# Selected configuration interaction with a rigorous bound on everything left out: one Si–C σ bond and one Si–H σ bond of vinylsilane with its C1–C2–Si–H7 dihedral at 90°

Vinylsilane (C₂H₆Si, SMILES C=C[SiH3], with its heavy atoms numbered from the left), turned about its C2–Si bond so that the dihedral C1–C2–Si–H7 is 90° (from 121°). Bond lengths in Å: C2–Si 1.88; Si–H8 1.46. We keep 4 electrons in 4 localized RHF/cc-pVDZ orbitals, and freeze the other 28. Filled in the mean field: 1 = σ(C2–Si), 2 = σ(Si–H8). Empty: 3 = σ*(C2–Si), 4 = σ*(Si–H8). The exchange integrals (pq|pq) listed below are rounded up, to keep the repulsion positive.

H = Σ h_pq E_pq + ½ Σ (pq|rs) (E_pq E_rs − δ_qr E_ps), where E_pq = a†_p↑ a_q↑ + a†_p↓ a_q↓. It is defined by these rounded integrals, in units of 10 millihartree, with h_pq = h_qp and (pq|rs) = (qp|rs) = (rs|pq). Any others are zero.
h11 = −177, h22 = −168, h33 = −103, h44 = −102, h12 = −7, h13 = −1, h14 = −4, h23 = 6, h24 = 1, h34 = 7
(11|11) = 62, (11|22) = 27, (11|33) = 47, (11|44) = 30, (22|22) = 59, (22|33) = 30, (22|44) = 49, (33|33) = 42, (33|44) = 31, (44|44) = 46
(12|12) = 1, (13|13) = 11, (14|14) = 2, (23|23) = 2, (24|24) = 12, (34|34) = 3
(11|12) = 1, (11|13) = 9, (11|14) = −1, (11|23) = −3, (11|24) = 4, (11|34) = −4, (22|13) = −4, (22|14) = 3, (22|24) = −8, (22|34) = −1, (33|13) = 5, (33|14) = −1, (33|23) = −1, (33|24) = 4, (33|34) = −2, (44|13) = −4, (44|14) = 2, (44|24) = −6, (44|34) = −1
(12|13) = −1, (12|14) = 1, (12|23) = −1, (12|24) = 1, (12|34) = −1, (13|14) = −2, (13|24) = −1, (13|34) = −1, (14|23) = −1, (14|34) = −1, (23|34) = 2

Proved bounds are rounded outwards, and the gaps between them come from the printed numbers. Means, estimates and other approximate numbers below are rounded one at a time, so a list of them can miss its exact total in the last digit, and one that shows as zero may just be small.

Let E be the lowest energy of 4 electrons with total spin 0. Diagonalizing H among a few configurations gives an upper bound, and second-order perturbation theory estimates what the others add. The aim is to turn that estimate into a lower bound, without using any matrix element between two of the others. Write n1 = E_11, T12 = E_12 + E_21 and so on.

## A cheap bound that depends only on the occupations

Let δn = n − (2, 2, 0, 0), and let X_pq be δn_p for p = q and T_pq for p < q. Let W = ½ Σ (pq|rs) X_pq X_rs, summed over p ≤ q and r ≤ s. Then H − W is a one-electron operator, which is h plus the mean field's Hartree potential, less its Hartree energy and the self-interaction ½ Σ (pr|rq) E_pq:
H − W = −490 − 37 δn1 − 33 δn2 + 22 δn3 + 24.5 δn4 − 5.5 T12 + 3 T13 − 0.5 T14 + T23 − 1.5 T24 − 0.5 T34
Completing the square on each T in W leaves a screened repulsion between the δn alone. Rounded, with its diagonal lowered until an exact Cholesky factorization shows that W − W′ is a sum of squares, it is
W′ = 23 δn1² + 22.5 δn2² + 18 δn3² + 18.5 δn4² + 35 δn1 δn2 + 39 δn1 δn3 + 36 δn1 δn4 + 35 δn2 δn3 + 39 δn2 δn4 + 35 δn3 δn4
Squaring a_p ± a_q and its adjoint shows that ±T_pq is at most n_p + n_q, at most 4 − n_p − n_q, and so at most 2. Bound each T in H − W by the first of these if the mean field puts fewer than two electrons in p and q, by the second if it puts more, and otherwise by 2. Then H ≥ M, where
M = −502 − 31.5 δn1 − 27.5 δn2 + 21.5 δn3 + 24 δn4 + W′

From here on, write the occupations in a row, and measure energies from that of the mean-field determinant 2200, which is −463. M is −39 there, so it is a poor bound by itself. But it is positive for most occupations, and only one of the 19 ways to occupy the orbitals with this spin has M ≤ 0:
2200: −39

## Completing the square on the coupling

Let P project on some chosen occupations, with all their spin couplings, and Q on the rest. Take an energy L below the M of all the rest, and let D = Q (M − L) Q and C = Q H P. Then
H − L = (D + C)† D⁻¹ (D + C) + Q (H − M) Q + [P (H − L) P − C† D⁻¹ C].
The first two terms are nonnegative, so E ≥ L whenever the small matrix in brackets is. That matrix is second-order perturbation theory, with M in its denominators in place of the true energies. In each round below, the matrix in brackets was checked to be positive in exact arithmetic, and the upper bound, which is the lowest eigenvalue of PHP rounded up, was checked too. We stop if the two bounds differ by less than 1 millihartree plus 12% of the upper bound's size. Start with P as the occupations just listed.

## Round 1

P has one state. The upper bound is 0.00, and the highest L that works is −3.88. The lowest eigenvector x of the matrix in brackets has its main weights of about 1.00 on 2200.
For the main occupations outside P, the table shows the length v of the part of Hx that has them, the mean energy H̄ of that part, and how much it lowers the energy of x in perturbation theory and in the bound. The table has up to ten of them, those for which its last column is largest.

| occupations | v | H̄ | M | v²/(H̄ − L) | v²/(M − L) |
| --- | --- | --- | --- | --- | --- |
| 2110 | 1.41 | 68.0 | 15.5 | 0.03 | 0.10 |
| 2020 | 2.00 | 173.0 | 81 | 0.02 | 0.05 |
| 2002 | 12.00 | 129.0 | 72 | 1.08 | 1.90 |
| 1210 | 1.41 | 75.0 | 16 | 0.03 | 0.10 |
| 1111 | 2.00 | 117.5 | 68.5 | 0.03 | 0.06 |
| 0220 | 11.00 | 138.0 | 75 | 0.85 | 1.53 |
| 0211 | 2.83 | 159.0 | 83 | 0.05 | 0.09 |
| 0202 | 2.00 | 200.0 | 94 | 0.02 | 0.04 |

Summed over everything outside P, with unrounded values, the energy of x is lowered by about 2.11 in perturbation theory and by 3.87 in the bound.
In the table, the difference is largest for 2002 and 0220, so move those into P.

## Round 2

P has three states. The upper bound is −1.96, and the highest L that works is −2.51. The lowest eigenvector x of the matrix in brackets has its main weights of about 0.98 on 2200.

| occupations | v | H̄ | M | v²/(H̄ − L) | v²/(M − L) |
| --- | --- | --- | --- | --- | --- |
| 2110 | 1.29 | 68.0 | 15.5 | 0.02 | 0.09 |
| 2101 | 0.26 | 73.0 | 14.5 | 0.00 | 0.00 |
| 2020 | 1.63 | 173.0 | 81 | 0.02 | 0.03 |
| 1210 | 1.75 | 75.0 | 16 | 0.04 | 0.17 |
| 1120 | 0.82 | 123.0 | 67.5 | 0.01 | 0.01 |
| 1111 | 2.18 | 113.3 | 68.5 | 0.04 | 0.07 |
| 1102 | 0.78 | 132.0 | 72.5 | 0.00 | 0.01 |
| 0211 | 3.16 | 159.0 | 83 | 0.06 | 0.12 |
| 0202 | 1.64 | 200.0 | 94 | 0.01 | 0.03 |
| 0022 | 2.01 | 259.0 | 182 | 0.02 | 0.02 |

Summed over everything outside P, with unrounded values, the energy of x is lowered by about 0.22 in perturbation theory and by 0.55 in the bound.
In the table, the difference is largest for 2110, 1210, 1111 and 0211, so move those into P.

## Round 3

P has eight states. The upper bound is −2.11, and the highest L that works is −2.23. The lowest eigenvector x of the matrix in brackets has its main weights of about 0.98 on 2200.

Summed over everything outside P, with unrounded values, the energy of x is lowered by about 0.06 in perturbation theory and by 0.11 in the bound.
The two bounds are now close, so stop here.

## Result

So −465.23 ≤ E ≤ −465.11 is proved for this Hamiltonian. The window is 0.12 wide (about 1.2 millihartree), against the 2.11 by which the upper bound lies below the mean-field determinant. Diagonalizing in floating point gives E ≈ −465.18, which isn't part of the proof.

# The same method for two C–C π bonds and one lone pair of the molecule C=C=C=N

The molecule C₃H₃N (SMILES C=C=C=N, with its heavy atoms numbered from the left). It lies in the xy plane. Bond lengths in Å: C1–C2 1.31; C2–C3 1.27. We keep 6 electrons in 5 localized RHF/6-31G* orbitals, and freeze the other 22. Filled in the mean field: 1 = sp(N), 2 = π(C2–C3), 3 = πz(C1–C2). Empty: 4 = πz*(C1–C2), 5 = π*(C2–C3). The exchange integrals (pq|pq) listed below are rounded up, to keep the repulsion positive.

H = Σ h_pq E_pq + ½ Σ (pq|rs) (E_pq E_rs − δ_qr E_ps), where E_pq = a†_p↑ a_q↑ + a†_p↓ a_q↓. It is defined by these rounded integrals, in millihartree, with h_pq = h_qp and (pq|rs) = (qp|rs) = (rs|pq). Any others are zero.
h11 = −2126, h22 = −2121, h33 = −1933, h44 = −1593, h55 = −1756, h12 = −66, h15 = 17, h25 = −31, h34 = 255
(11|11) = 713, (11|22) = 256, (11|33) = 178, (11|44) = 178, (11|55) = 324, (22|22) = 483, (22|33) = 361, (22|44) = 361, (22|55) = 474, (33|33) = 446, (33|44) = 460, (33|55) = 351, (44|44) = 503, (44|55) = 354, (55|55) = 503
(12|12) = 9, (13|13) = 1, (14|14) = 2, (15|15) = 43, (23|23) = 11, (24|24) = 9, (25|25) = 128, (34|34) = 131, (35|35) = 8, (45|45) = 9
(11|12) = 19, (11|15) = 113, (11|25) = −59, (11|34) = −33, (22|12) = −5, (22|15) = −45, (22|25) = 10, (22|34) = −91, (33|12) = −19, (33|15) = −35, (33|25) = 73, (33|34) = −16, (44|12) = −20, (44|15) = −35, (44|25) = 82, (44|34) = 3, (55|12) = 4, (55|15) = −33, (55|25) = −16, (55|34) = −85
(12|15) = 2, (12|25) = −29, (12|34) = 5, (13|14) = −1, (13|23) = −2, (13|24) = 2, (13|35) = −2, (13|45) = 1, (14|23) = 2, (14|24) = −2, (14|35) = 1, (14|45) = −1, (15|25) = −8, (15|34) = 10, (23|24) = −9, (23|35) = 7, (23|45) = −8, (24|35) = −7, (24|45) = 8, (25|34) = −23, (35|45) = −6

Let E be the lowest energy of 6 electrons with total spin 0.

## A cheap bound that depends only on the occupations

Let δn = n − (2, 2, 2, 0, 0), and let X_pq be δn_p for p = q and T_pq for p < q. Let W = ½ Σ (pq|rs) X_pq X_rs, summed over p ≤ q and r ≤ s. Then H − W is a one-electron operator, which is h plus the mean field's Hartree potential, less its Hartree energy and the self-interaction ½ Σ (pr|rq) E_pq:
H − W = −7901 − 216 δn1 − 241 δn2 − 261.5 δn3 + 78 δn4 + 196.5 δn5 − 77 T12 + 59 T15 + 11.5 T25 − 10.5 T34
Completing the square on each T in W leaves a screened repulsion between the δn alone. Rounded, with its diagonal lowered until an exact Cholesky factorization shows that W − W′ is a sum of squares, it is
W′ = 179.5 δn1² + 190 δn2² + 189.5 δn3² + 211.5 δn4² + 210 δn5² + 338 δn1 δn2 + 296 δn1 δn3 + 308 δn1 δn4 + 361 δn1 δn5 + 323 δn2 δn3 + 337 δn2 δn4 + 388 δn2 δn5 + 390 δn3 δn4 + 338 δn3 δn5 + 356 δn4 δn5
Squaring a_p ± a_q and its adjoint shows that ±T_pq is at most n_p + n_q, at most 4 − n_p − n_q, and so at most 2. Bound each T in H − W by the first of these if the mean field puts fewer than two electrons in p and q, by the second if it puts more, and otherwise by 2. Then H ≥ M, where
M = −8063 − 139 δn1 − 164 δn2 − 261.5 δn3 + 78 δn4 + 196.5 δn5 + W′

From here on, write the occupations in a row, and measure energies from that of the mean-field determinant 22200, which is −7580. M is −483 there, so it is a poor bound by itself. But it is positive for most occupations, and only six of the 45 ways to occupy the orbitals with this spin have M ≤ 0:
22200: −483, 22110: −132.5, 21210: −176.5, 21201: −110.5, 12210: −183, 12201: −119

## Completing the square on the coupling

In each round below, the matrix in brackets was checked to be positive in exact arithmetic, and the upper bound, which is the lowest eigenvalue of PHP rounded up, was checked too. Start with P as the occupations just listed.

## Round 1

P has six states. The upper bound is 0.0, and the highest L that works is −103.8. The lowest eigenvector x of the matrix in brackets has its main weights of about 1.00 on 22200.

| occupations | v | H̄ | M | v²/(H̄ − L) | v²/(M − L) |
| --- | --- | --- | --- | --- | --- |
| 22020 | 131.4 | 739 | 240 | 20.5 | 50.2 |
| 22002 | 8.0 | 1129 | 679 | 0.1 | 0.1 |
| 21111 | 40.7 | 1015 | 244 | 1.5 | 4.8 |
| 21021 | 2.9 | 1311 | 620.5 | 0.0 | 0.0 |
| 20220 | 9.0 | 934 | 259 | 0.1 | 0.2 |
| 20202 | 127.8 | 920 | 286 | 16.0 | 41.9 |
| 12111 | 20.6 | 1166 | 237.5 | 0.3 | 1.2 |
| 11220 | 3.0 | 1206 | 239.5 | 0.0 | 0.0 |
| 11202 | 12.9 | 1048 | 262.5 | 0.1 | 0.5 |
| 02202 | 47.3 | 1842 | 302 | 1.1 | 5.5 |

Summed over everything outside P, with unrounded values, the energy of x is lowered by about 39.7 in perturbation theory and by 104.4 in the bound.
In the table, the difference is largest for 22020 and 20202, so move those into P.

## Round 2

P has eight states. The upper bound is −39.1, and the highest L that works is −52.6. The lowest eigenvector x of the matrix in brackets has its main weights of about 0.95 on 22200, 0.03 on 22020 and 0.02 on 20202.

| occupations | v | H̄ | M | v²/(H̄ − L) | v²/(M − L) |
| --- | --- | --- | --- | --- | --- |
| 22002 | 4.8 | 1129 | 679 | 0.0 | 0.0 |
| 21111 | 30.9 | 932 | 244 | 1.0 | 3.2 |
| 21021 | 4.8 | 1311 | 620.5 | 0.0 | 0.0 |
| 20220 | 5.8 | 934 | 259 | 0.0 | 0.1 |
| 20022 | 38.6 | 1665 | 1025 | 0.9 | 1.4 |
| 12111 | 18.7 | 1164 | 237.5 | 0.3 | 1.2 |
| 12021 | 5.7 | 1425 | 616 | 0.0 | 0.0 |
| 11202 | 26.0 | 1048 | 262.5 | 0.6 | 2.1 |
| 02202 | 49.9 | 1842 | 302 | 1.3 | 7.0 |
| 02022 | 7.0 | 2593 | 1049 | 0.0 | 0.0 |

Summed over everything outside P, with unrounded values, the energy of x is lowered by about 4.2 in perturbation theory and by 15.3 in the bound.
In the table, the difference is largest for 21111, 11202 and 02202, so move those into P.

## Round 3

P has twelve states. The upper bound is −41.7, and the highest L that works is −44.7. The lowest eigenvector x of the matrix in brackets has its main weights of about 0.95 on 22200, 0.03 on 22020 and 0.02 on 20202.

Summed over everything outside P, with unrounded values, the energy of x is lowered by about 1.4 in perturbation theory and by 3.0 in the bound.
The two bounds are now close, so stop here.

## Result

So −7624.7 ≤ E ≤ −7621.7 is proved for this Hamiltonian. The window is 3.0 millihartree wide, against the 41.7 by which the upper bound lies below the mean-field determinant. Diagonalizing in floating point gives E ≈ −7623.1, which isn't part of the proof.

# The same method for 6 electrons in 6 orbitals of lithium acetylide with its C2–C3–H angle at 85°

Lithium acetylide (C₂HLi, SMILES [Li]C#C, with its heavy atoms numbered from the left), with its C2–C3–H angle set to 85°. It lies in the xy plane. Bond lengths in Å: Li–C2 1.84; C2–C3 1.21. We keep 6 electrons in 6 localized RHF/cc-pVDZ orbitals, and freeze the other 10. Filled in the mean field: 1 = σ(Li–C2), 2 = sp(C3), 3 = πz(C2–C3). Empty: 4 = σ*(Li–C2), 5 = π*(C2–C3), 6 = πz*(C2–C3). The exchange integrals (pq|pq) listed below are rounded up, to keep the repulsion positive.

H = Σ h_pq E_pq + ½ Σ (pq|rs) (E_pq E_rs − δ_qr E_ps), where E_pq = a†_p↑ a_q↑ + a†_p↓ a_q↓. It is defined by these rounded integrals, in units of 5 millihartree, with h_pq = h_qp and (pq|rs) = (qp|rs) = (rs|pq). Any others are zero.
h11 = −477, h22 = −438, h33 = −462, h44 = −253, h55 = −432, h66 = −408, h12 = 10, h14 = 64, h15 = −1, h24 = 20, h25 = 13, h36 = −12
(11|11) = 119, (11|22) = 53, (11|33) = 80, (11|44) = 67, (11|55) = 95, (11|66) = 80, (22|22) = 111, (22|33) = 76, (22|44) = 41, (22|55) = 78, (22|66) = 91, (33|33) = 92, (33|44) = 53, (33|55) = 88, (33|66) = 93, (44|44) = 48, (44|55) = 58, (44|66) = 52, (55|55) = 108, (55|66) = 92, (66|66) = 104
(12|12) = 2, (13|13) = 7, (14|14) = 13, (15|15) = 12, (16|16) = 8, (23|23) = 5, (24|24) = 2, (25|25) = 13, (26|26) = 10, (34|34) = 2, (35|35) = 3, (36|36) = 25, (45|45) = 3, (46|46) = 2, (56|56) = 4
(11|14) = −25, (11|24) = −1, (11|25) = −12, (11|36) = 23, (11|45) = 2, (22|12) = −1, (22|14) = −6, (22|24) = −9, (22|25) = 14, (22|36) = −19, (22|45) = −3, (33|12) = −1, (33|14) = −14, (33|24) = −4, (33|25) = −3, (33|36) = 4, (44|14) = −9, (44|15) = −1, (44|25) = −5, (44|36) = 10, (44|45) = 1, (55|12) = −1, (55|14) = −20, (55|24) = −4, (55|25) = −7, (55|36) = 11, (55|45) = 1, (66|12) = −1, (66|14) = −15, (66|24) = −6, (66|25) = 2, (66|36) = −4, (66|45) = −1
(12|15) = −3, (12|45) = 1, (13|16) = 6, (13|23) = −1, (13|26) = −1, (13|34) = −1, (13|46) = −2, (14|24) = 1, (14|25) = 4, (14|36) = −8, (14|45) = −1, (15|25) = −3, (15|45) = −4, (16|26) = −3, (16|34) = −1, (16|46) = −2, (23|26) = −5, (23|46) = 1, (23|56) = −2, (24|25) = −2, (24|36) = 3, (25|36) = −11, (25|45) = −1, (26|35) = −2, (26|56) = 2, (34|46) = 1, (35|56) = 1, (36|45) = 2

Let E be the lowest energy of 6 electrons with total spin 0.

## A cheap bound that depends only on the occupations

Let δn = n − (2, 2, 2, 0, 0, 0), and let X_pq be δn_p for p = q and T_pq for p < q. Let W = ½ Σ (pq|rs) X_pq X_rs, summed over p ≤ q and r ≤ s. Then H − W is a one-electron operator, which is h plus the mean field's Hartree potential, less its Hartree energy and the self-interaction ½ Σ (pr|rq) E_pq:
H − W = −1712 − 53.5 δn1 − 29.5 δn2 − 33 δn3 + 34 δn4 + 18.5 δn5 + 43.5 δn6 + 9.5 T12 − 5.5 T14 − 0.5 T15 − 3 T24 + 8 T25 + 2.5 T36 − 2 T45
Completing the square on each T in W leaves a screened repulsion between the δn alone. Rounded, with its diagonal lowered until an exact Cholesky factorization shows that W − W′ is a sum of squares, it is
W′ = 32.5 δn1² + 30 δn2² + 33.5 δn3² + 19 δn4² + 33.5 δn5² + 34 δn6² + 48 δn1 δn2 + 53 δn1 δn3 + 47 δn1 δn4 + 55 δn1 δn5 + 54 δn1 δn6 + 55 δn2 δn3 + 41 δn2 δn4 + 58 δn2 δn5 + 57 δn2 δn6 + 43 δn3 δn4 + 59 δn3 δn5 + 66 δn3 δn6 + 43 δn4 δn5 + 43 δn4 δn6 + 60 δn5 δn6
Squaring a_p ± a_q and its adjoint shows that ±T_pq is at most n_p + n_q, at most 4 − n_p − n_q, and so at most 2. Bound each T in H − W by the first of these if the mean field puts fewer than two electrons in p and q, by the second if it puts more, and otherwise by 2. Then H ≥ M, where
M = −1751 − 44 δn1 − 20 δn2 − 33 δn3 + 32 δn4 + 16.5 δn5 + 43.5 δn6 + W′

From here on, write the occupations in a row, and measure energies from that of the mean-field determinant 222000, which is −1624. M is −127 there, so it is a poor bound by itself. But it is positive for most occupations, and only 18 of the 141 ways to occupy the orbitals with this spin have M ≤ 0:
222000: −127, 221100: −52.5, 221010: −69.5, 221001: −49, 212100: −67, 212010: −85, 212001: −56.5, 211110: −12.5, 211020: −22.5, 211011: −8, 202110: −21, 202020: −32, 202011: −9.5, 122100: −46.5, 122010: −55.5, 122001: −27, 112110: −9.5, 112020: −11.5

## Completing the square on the coupling

In each round below, the matrix in brackets was checked to be positive in exact arithmetic, and the upper bound, which is the lowest eigenvalue of PHP rounded up, was checked too. Start with P as the occupations just listed.

## Round 1

P has 21 states. The upper bound is −3.69, and the highest L that works is −26.72. The lowest eigenvector x of the matrix in brackets has its main weights of about 0.97 on 222000.

| occupations | v | H̄ | M | v²/(H̄ − L) | v²/(M − L) |
| --- | --- | --- | --- | --- | --- |
| 220002 | 23.95 | 168.0 | 32 | 2.95 | 9.77 |
| 211101 | 8.86 | 180.4 | 9 | 0.38 | 2.20 |
| 202002 | 9.34 | 177.0 | 28 | 0.43 | 1.59 |
| 201021 | 9.76 | 295.0 | 44 | 0.30 | 1.35 |
| 121101 | 15.25 | 214.1 | 30.5 | 0.97 | 4.06 |
| 112002 | 4.37 | 166.0 | 48.5 | 0.10 | 0.25 |
| 102120 | 5.10 | 280.0 | 38.5 | 0.08 | 0.40 |
| 022200 | 14.40 | 231.0 | 43 | 0.80 | 2.97 |
| 022020 | 11.09 | 197.0 | 38 | 0.55 | 1.90 |
| 022002 | 8.04 | 275.0 | 98 | 0.21 | 0.52 |

Summed over everything outside P, with unrounded values, the energy of x is lowered by about 7.09 in perturbation theory and by 26.17 in the bound.
In the table, the difference is largest for 220002, 211101, 121101 and 022200, so move those into P.

## Round 2

P has 27 states. The upper bound is −8.03, and the highest L that works is −15.92. The lowest eigenvector x of the matrix in brackets has its main weights of about 0.94 on 222000, 0.02 on 211011 and 0.02 on 202020.

| occupations | v | H̄ | M | v²/(H̄ − L) | v²/(M − L) |
| --- | --- | --- | --- | --- | --- |
| 220020 | 2.23 | 118.0 | 4 | 0.04 | 0.25 |
| 202002 | 8.81 | 177.0 | 28 | 0.40 | 1.77 |
| 201021 | 13.35 | 295.0 | 44 | 0.57 | 2.97 |
| 200022 | 7.68 | 341.0 | 123 | 0.17 | 0.42 |
| 112200 | 2.51 | 183.0 | 11.5 | 0.03 | 0.23 |
| 112002 | 4.09 | 166.0 | 48.5 | 0.09 | 0.26 |
| 102120 | 6.13 | 280.0 | 38.5 | 0.13 | 0.69 |
| 101121 | 4.87 | 364.8 | 113.5 | 0.06 | 0.18 |
| 022020 | 10.96 | 197.0 | 38 | 0.56 | 2.23 |
| 022002 | 7.21 | 275.0 | 98 | 0.18 | 0.46 |

Summed over everything outside P, with unrounded values, the energy of x is lowered by about 2.57 in perturbation theory and by 10.45 in the bound.
In the table, the difference is largest for 202002, 201021, 102120 and 022020, so move those into P.

## Round 3

P has 31 states. The upper bound is −9.16, and the highest L that works is −11.46. The lowest eigenvector x of the matrix in brackets has its main weights of about 0.95 on 222000.

| occupations | v | H̄ | M | v²/(H̄ − L) | v²/(M − L) |
| --- | --- | --- | --- | --- | --- |
| 220020 | 2.15 | 118.0 | 4 | 0.04 | 0.30 |
| 202200 | 1.79 | 255.0 | 9 | 0.01 | 0.16 |
| 201111 | 2.50 | 296.5 | 54 | 0.02 | 0.10 |
| 200022 | 5.16 | 341.0 | 123 | 0.08 | 0.20 |
| 121011 | 1.97 | 198.9 | 22.5 | 0.02 | 0.11 |
| 112200 | 2.74 | 183.0 | 11.5 | 0.04 | 0.33 |
| 112002 | 3.36 | 166.0 | 48.5 | 0.06 | 0.19 |
| 110112 | 4.93 | 325.5 | 145.5 | 0.07 | 0.15 |
| 022002 | 6.79 | 275.0 | 98 | 0.16 | 0.42 |
| 011211 | 3.90 | 366.8 | 150 | 0.04 | 0.09 |

Summed over everything outside P, with unrounded values, the energy of x is lowered by about 0.75 in perturbation theory and by 2.62 in the bound.
In the table, the difference is largest for 220020, 202200, 201111, 200022, 121011, 112200, 112002, 110112 and 022002, so move those into P.

## Round 4

P has 43 states. The upper bound is −9.58, and the highest L that works is −10.16. The lowest eigenvector x of the matrix in brackets has its main weights of about 0.95 on 222000 and 0.02 on 220002.

Summed over everything outside P, with unrounded values, the energy of x is lowered by about 0.25 in perturbation theory and by 0.64 in the bound.
The two bounds are now close, so stop here.

## Result

So −1634.16 ≤ E ≤ −1633.58 is proved for this Hamiltonian. The window is 0.58 wide (about 2.9 millihartree), against the 9.58 by which the upper bound lies below the mean-field determinant. Diagonalizing in floating point gives E ≈ −1633.78, which isn't part of the proof.